Proving Temple's hypothesis for ¹A₁, ³B₂ and ¹B₂ in He₄⁶⁺ (pair of crossed bonds R apart, R = 1.25 bohr)

Two electrons move in the continuum around fixed nuclei: the bonds He(1)–He(2) and He(3)–He(4) have length R and are perpendicular to each other and to the line between their midpoints, which are R apart, where R = 1.25. In atomic units Ĥ = h₁ + h₂ + 1/r₁₂, with h = −∇²/2 − 2/r_He(1) − 2/r_He(2) − 2/r_He(3) − 2/r_He(4). Energies omit the nuclear repulsion, 2·4/1.25 + 4·4/1.531 ≈ 16.851. The point group is D2d, with He(1) at (0.44, −0.44, −0.63), He(2) at (−0.44, 0.44, −0.63), He(3) at (0.44, 0.44, 0.63) and He(4) at (−0.44, −0.44, 0.63). In each of the sectors ¹A₁ (totally symmetric), ³B₂ (transforming like z) and ¹B₂, the levels are E₀ ≤ E₁ ≤ …, with each multiplet counted once. How much repulsion must a bound on E₁ keep for Temple's inequality to bound E₀?

Bounds are rounded outwards (lower ones and ρ down, upper ones up). Gaps and widths come from the printed numbers, and the gaps are rounded up.

For a normalized ψ of K symmetrized correlated Gaussians, λ = ⟨Ĥ⟩ is an upper bound and r = (Ĥ − λ)ψ is the residual. If λ < ρ ≤ E₁, then (Ĥ − E₀)(Ĥ − ρ) ≥ 0, which gives Temple's E₀ ≥ λ − ‖r‖²/(ρ − λ). Even with half its kinetic energy, h is certified to stay above −9.3. So with T the electrons' kinetic energy and any s > 0, Ĥ + c ≥ (T + s)/2 for c = 18.6 + s/2. Dividing the product by Ĥ + c discounts the residual's short wavelengths, and gives the weighted bound E₀ ≥ λ − μ(ρ + c)/(ρ − λ) for a certified μ ≥ 2⟨r|(T + s)⁻¹|r⟩. Both norms are rounded up far enough to cover the rounding of λ.

The states of h below −1.5 are counted by the eigenvalues above 1 of its Birman–Schwinger kernel. Expanding that in 2024 Sturmians, with a bound on the rest, shows that eigenvalue number 30 is at most 0.974, so there are only 29: 6×a₁ + 6×b₂ + 7×e + 2×b₁ + a₂. Gaussian orbitals |i⟩ approximate those, and 3×a₁ + e + 2×b₂ + b₁ more, marked °, allow for correlation. Bounds on their residuals prove h ≥ Σ eᵢ|i⟩⟨i| − 1.5(1 − P), where P projects on all 37. These are the main ones used below, with their radius about the centre of charge and their e:

orbital | √⟨r²⟩ | e
1a₁ | 0.905 | −7.208
1b₂ | 1.09 | −5.906
1e | 1.14 | −5.353
2a₁ | 1.72 | −3.500
2e | 1.5 | −3.493
3a₁ | 1.7 | −3.222
2b₂ | 1.7 | −3.152
3b₂ | 2.2 | −2.731
3e | 2.4 | −2.564
4a₁ | 2.3 | −2.188
5b₂ | 3.1 | −1.806
6b₂ | 3.8 | −1.622
7b₂° | 2.2 | −0.846
8b₂° | 2.4 | −0.586

Without repulsion a configuration has its bare energy, the sum of its e. A state with an electron outside P is only known to lie above −7.208 − 1.5 = −8.708, a ceiling on every bound from these orbitals. Bazley's projection restores part of the repulsion: by Cauchy–Schwarz, 1/r₁₂ is at least the operator that is (Q r₁₂ Q)⁻¹ on a set Q of configurations and 0 elsewhere, so that replacement lowers every level. A bound is set either by an eigenvalue of the matrix inside Q or by something left outside. Q starts from the lowest two configurations. Each later step adds the lowest one outside if that holds the bound down, and otherwise the one that gains most at that step. The first few give a certificate: with their bare energies D on a diagonal and a rounded matrix M ≥ Q r₁₂ Q, completing squares in D + M⁻¹ − x leaves as many negative ones as there are eigenvalues below x. That is done with the exact M⁻¹ and shown rounded, without terms under 0.0005, and rounding M and x can leave it a little below the table's row for the same configurations. The conclusions use each table's last row, and not these short certificates. Each table also shows how far below λ the two bounds on E₀ fall with that ρ, rounded up.

¹A₁ has 9·10/2 (a₁⊗a₁) + 8·9/2 (b₂⊗b₂) + 8·9/2 (e⊗e) + 3·4/2 (b₁⊗b₁) + 1·2/2 (a₂⊗a₂) = 124 configurations. With K = 128 (91 s), λ = −13.4093956, ‖r‖² = 0.0904, s = 2, c = 19.6 and μ = 7.13×10⁻⁶.

added to Q | its bare energy | ρ set by | ρ | ρ − λ | Temple gap | weighted gap
nothing |  | (1b₂)² | −11.812 | 1.5973956 | 0.0566 | 0.0000348
(1a₁)² | −7.208 − 7.208 = −14.416 | (1b₂)² | −11.812 | 1.5973956 | 0.0566 | 0.0000348
(1b₂)² | −5.906 − 5.906 = −11.812 | Q's matrix | −11.070 | 2.3393956 | 0.0387 | 0.0000260
1b₂ 3b₂ | −5.906 − 2.731 = −8.637 | Q's matrix | −11.052 | 2.3573956 | 0.0384 | 0.0000259
1b₂ 8b₂° | −5.906 − 0.586 = −6.492 | Q's matrix | −11.046 | 2.3633956 | 0.0383 | 0.0000259
1b₂ 6b₂ | −5.906 − 1.622 = −7.528 | Q's matrix | −11.037 | 2.3723956 | 0.0382 | 0.0000258
1a₁ 3a₁ | −7.208 − 3.222 = −10.430 | Q's matrix | −11.030 | 2.3793956 | 0.0380 | 0.0000257
all 124 |  | Q's matrix | −10.977 | 2.4323956 | 0.0372 | 0.0000253

Dropping the repulsion already gives ρ > λ. For the first three, with x = −11.054:

rows of M | rows of M⁻¹, to four decimals | diagonal of D + M⁻¹ − x
1.181  −0.251  −0.028 | 0.8819  0.1620  0.0305 | −2.4801
−0.251  1.419  −0.279 | 0.1620  0.7518  0.0935 | −0.0062
−0.028  −0.279  2.291 | 0.0305  0.0935  0.4483 | 2.8653

The quadratic form is about 2.865(v₃ + 0.011v₁ + 0.033v₂)² − 2.480(v₁ − 0.065v₂)² + 0.0012v₂². Outside Q nothing is below 1a₁ 2a₁ at −10.708, so E₁ ≥ −11.054, against the table's −11.052.

³B₂ has 9·8 (a₁⊗b₂) + 8·7/2 (e⊗e) + 3·1 (b₁⊗a₂) = 103 configurations. With K = 128 (89 s), λ = −12.4103978, ‖r‖² = 0.117, s = 5, c = 21.1 and μ = 5.95×10⁻⁶.

added to Q | its bare energy | ρ set by | ρ | ρ − λ | Temple gap | weighted gap
nothing |  | 1a₁ 2b₂ | −10.360 | 2.0503978 | 0.0571 | 0.0000312
1a₁ 1b₂ | −7.208 − 5.906 = −13.114 | 1a₁ 2b₂ | −10.360 | 2.0503978 | 0.0571 | 0.0000312
1a₁ 2b₂ | −7.208 − 3.152 = −10.360 | 1a₁ 3b₂ | −9.939 | 2.4713978 | 0.0474 | 0.0000269
1a₁ 3b₂ | −7.208 − 2.731 = −9.939 | Q's matrix | −9.802 | 2.6083978 | 0.0449 | 0.0000258
1a₁ 5b₂ | −7.208 − 1.806 = −9.014 | Q's matrix | −9.790 | 2.6203978 | 0.0447 | 0.0000257
1a₁ 7b₂° | −7.208 − 0.846 = −8.054 | Q's matrix | −9.782 | 2.6283978 | 0.0446 | 0.0000257
1b₂ 4a₁ | −5.906 − 2.188 = −8.094 | Q's matrix | −9.778 | 2.6323978 | 0.0445 | 0.0000256
all 103 |  | Q's matrix | −9.758 | 2.6523978 | 0.0442 | 0.0000255

Dropping the repulsion already gives ρ > λ. For the first three, with x = −9.803:

rows of M | rows of M⁻¹, to four decimals | diagonal of D + M⁻¹ − x
1.565  −0.054  −0.196 | 0.6465  0.0165  0.0552 | −2.6645
−0.054  1.792  0.096 | 0.0165  0.5597  −0.0223 | 0.0027
−0.196  0.096  2.268 | 0.0552  −0.0223  0.4466 | 0.3106

The quadratic form is about −2.665(v₁ − 0.006v₂ − 0.021v₃)² + 0.312(v₃ − 0.070v₂)² + 0.0013v₂². Outside Q nothing is below 1b₂ 2a₁ at −9.406, so E₁ ≥ −9.803, against the table's −9.802.

¹B₂ has 9·8 (a₁⊗b₂) + 8·9/2 (e⊗e) + 3·1 (b₁⊗a₂) = 111 configurations. With K = 128 (88 s), λ = −11.9777597, ‖r‖² = 0.194, s = 5, c = 21.1 and μ = 1.70×10⁻⁵.

added to Q | its bare energy | ρ set by | ρ | ρ − λ | Temple gap | weighted gap
nothing |  | (1e)² | −10.706 | 1.2717597 | 0.153 | 0.0001390
1a₁ 1b₂ | −7.208 − 5.906 = −13.114 | (1e)² | −10.706 | 1.2717597 | 0.153 | 0.0001390
(1e)² | −5.353 − 5.353 = −10.706 | 1a₁ 2b₂ | −10.360 | 1.6177597 | 0.120 | 0.0001129
1a₁ 2b₂ | −7.208 − 3.152 = −10.360 | Q's matrix | −9.963 | 2.0147597 | 0.0963 | 0.0000940
1e 2e | −5.353 − 3.493 = −8.846 | Q's matrix | −9.950 | 2.0277597 | 0.0957 | 0.0000935
1e 3e | −5.353 − 2.564 = −7.917 | 1a₁ 3b₂ | −9.939 | 2.0387597 | 0.0952 | 0.0000931
1a₁ 3b₂ | −7.208 − 2.731 = −9.939 | Q's matrix | −9.938 | 2.0397597 | 0.0952 | 0.0000931
all 111 |  | Q's matrix | −9.906 | 2.0717597 | 0.0937 | 0.0000919

Dropping the repulsion already gives ρ > λ. For the first three, with x = −9.964:

rows of M | rows of M⁻¹, to four decimals | diagonal of D + M⁻¹ − x
1.062  −0.236  −0.012 | 0.9814  0.1773  0.0302 | −2.1686
−0.236  1.346  −0.234 | 0.1773  0.7925  0.1065 | 0.0505
−0.012  −0.234  1.762 | 0.0302  0.1065  0.5819 | 0.1859

The quadratic form is about −2.169(v₁ − 0.082v₂ − 0.014v₃)² + 0.186(v₃ + 0.585v₂)² + 0.0013v₂². Outside Q nothing is below 1a₁ 3b₂ at −9.939, so E₁ ≥ −9.964, against the table's −9.963.

Below, E₀ is enclosed by λ and the smallest gap. Separate Ritz calculations bound E₁ from above. The width of E₀'s enclosure is given relative to the ionization energy (the ion's ground energy, from a separate trial function, less this level's upper bound: −7.207 + 13.409 = 6.202 for ¹A₁, −7.207 + 12.410 = 5.203 for ³B₂, −7.207 + 11.977 = 4.770 for ¹B₂).

sector | leading configurations of E₀ → E₁ (uncertified) | E₀ | width | E₁ | E₁ − E₀
¹A₁ | (1a₁)² (98%) → (1b₂)² (93%) | [−13.4094209, −13.4093956] | 0.00041% | [−10.977, −10.933] | [2.432, 2.477]
³B₂ | 1a₁ 1b₂ (over 99%) → 1a₁ 2b₂ (97%) | [−12.4104233, −12.4103978] | 0.00049% | [−9.758, −9.736] | [2.652, 2.675]
¹B₂ | 1a₁ 1b₂ (97%) → (1e)² (51%) | [−11.9778516, −11.9777597] | 0.0019% | [−9.906, −9.872] | [2.071, 2.106]

The second Ritz value of ψ's Gaussians, −10.924 in ¹A₁, −9.606 in ³B₂ and −9.711 in ¹B₂, is above E₁ and would be a false ρ. The lowest triplet is ³B₂, as the same methods give ³E ≥ −11.853, ³A₁ ≥ −10.110, ³A₂ ≥ −10.063 and at least −9.610 in every other sector.